A one-dimensional cluster A₂BC with contact forces

The real line holds two bosons A of mass 1, one particle B of mass 2 and a fixed centre C. H = Σpᵢ²/2mᵢ + Σgᵢⱼδ(xᵢ − xⱼ) over six pairs (ħ = 1), where g(AA) = −3, g(AB) = 2, g(AC) = −2 and g(BC) = −3. Is A₂BC stable, and where is the bottom E of its spectrum?

Decimal bounds, including those on the margin of stability, are rounded outwards (lower ones down, upper ones up). Percentages come from the printed bounds.

A pair of reduced mass μ has the cusp exp(−κ|x|), with κ = −μg: κ(AA) = 3 × 1/2 = 3/2, κ(AB) = −2 × 2/3 = −4/3, κ(AC) = 2 × 1 = 2 and κ(BC) = 3 × 2 = 6. So A₂ is bound at −½ × 3/2 × 3 = −9/4, AC is bound at −½ × 2 × 2 = −2 and BC is bound at −½ × 6 × 3 = −9.

Share each particle's kinetic energy equally among its attractive pairs (two for A, one for B), which then have reduced masses μ(AA) = 1, μ(AC) = 2 and μ(BC) = 2. Dropping the AB repulsion leaves E ≥ −Σμg²/2 = −43/2 = −21.5000.

Barta: E is at least the least Hψ/ψ of any positive ψ. The product ψ of the six cusps cancels every δ, and decays in each gap at the rate a = Σκ of the pairs spanning it. With vᵢ = −∂ᵢ ln ψ/mᵢ, the six orderings up to reflection have
ordering | a | v | Hψ/ψ = −Σ½mv² | probability
AABC | 13/6, 4/3, 10 | −13/6, 5/6, −13/3, 0 | −169/72 − 25/72 − 169/9 = −773/36 | 0.1814
AACB | 13/6, 4/3, 10/3 | −13/6, 5/6, 0, 5/3 | −169/72 − 25/72 − 25/9 = −197/36 | 0.5442
ABAC | 13/6, 49/6, 10 | −13/6, −3, −11/6, 0 | −169/72 − 9 − 121/72 = −469/36 | 0.0296
ABCA | 13/6, 49/6, 13/6 | −13/6, −3, 0, 13/6 | −169/72 − 9 − 169/72 = −493/36 | 0.1367
ACAB | 13/6, 49/6, 10/3 | −13/6, 0, 29/6, 5/3 | −169/72 − 841/72 − 25/9 = −605/36 | 0.0888
BAAC | 10/3, 49/6, 10 | −5/3, −29/6, −11/6, 0 | −25/9 − 841/72 − 121/72 = −581/36 | 0.0193
The least value, in AABC, proves E ≥ −773/36 ≥ −21.4723. The probabilities go as 1/Πa, and averaging with their unrounded values gives E ≤ −10.9345.

The v need not be a gradient. Squaring ∂ᵢ + mᵢvᵢ proves E ≥ −max Σ½mv² whenever the separation speeds of two neighbours, before and after their exchange, add up to at least −2g: 6 for AA, −4 for AB, 4 for AC and 6 for BC. The centre C keeps v = 0. The optimum rounds to this, with v reversed and negated in mirror images.
ordering | v | Σ½mv²
AABC | −1.91, 1.09, −3.16, 0 | 12.4037
AACB | −2.93, 0.07, 0, 2.84 | 12.3605
ABAC | −2.46, −2.58, −2.33, 0 | 12.39665
ABCA | −1.98, −3, 0, 1.67 | 12.35465
ACAB | −2.4, 0, 4.07, 1.09 | 12.35055
BAAC | −0.72, −4.6, −1.6, 0 | 12.3784
In AACB, for instance, AA has 2 × 3 = 6, AC has −0.07 + 4.07 = 4 with ACAB and CB has 2.84 + 3.16 = 6 with AABC. Hence E ≥ −12.4037.

For an upper bound, let the rate in a gap depend freely on the two groups that it separates: a = 2.3 for A–ABC, 4.6 for B–A₂C, 9.1 for C–A₂B, 1.9 for A₂–BC and 8.2 for AB–AC.
ordering | probability, rounded to sum to 1 | v | Σ½mv² | contacts Σga
AABC | 0.2127 | −2.3, 0.4, −3.6, 0 | 15.69 | −6.9 + 3.8 − 27.3 = −30.4
AACB | 0.4208 | −2.3, 0.4, 0, 2.3 | 8.015 | −6.9 − 3.8 − 13.8 = −24.5
ABAC | 0.0493 | −2.3, −2.95, −0.9, 0 | 11.75 | 4.6 + 16.4 − 18.2 = 2.8
ABCA | 0.1950 | −2.3, −2.95, 0, 2.3 | 13.99 | 4.6 − 24.6 − 4.6 = −24.6
ACAB | 0.0975 | −2.3, 0, 3.6, 2.3 | 14.42 | −4.6 − 16.4 + 9.2 = −11.8
BAAC | 0.0247 | −2.3, −3.6, −0.9, 0 | 12.18 | 9.2 − 24.6 − 18.2 = −33.6
The unrounded entries give E ≤ −11.6918, and sums of 3, 8 and 24 such functions, with identical particles told apart and then symmetrized, give −11.8129, −11.9188 and −11.9613 (1.4 s).

Against E ≤ −11.9613, relative gaps are 80% for shared kinetic energy, 80% for Barta and 3.4% for the unrounded v, whose bound is −12.3715 (20 ms). Dropping the AB repulsion lowers that to −17.714. Uncertified, the optimum's multipliers (and the trial state) give probability 0.335 (0.375) to AACB, 0.268 (0.232) to AABC and 0.168 (0.210) to ABCA, the trial state's three likeliest orderings, while ⟨δ⟩ is 1.78 (1.67) for AA, 0.62 (0.86) for AB, 1.60 (1.50) for AC and 5.15 (5.45) for BC.

The same bound on the fragments gives thresholds of −45/4 for A₂ + BC, at least −9.1601 for A + ABC, at least −8.7294 for B + A₂C, at least −2.2501 for C + A₂B and −2 for AB + AC. So A₂BC is stable, by at least 0.7113 and at most 1.1215, against A₂ + BC.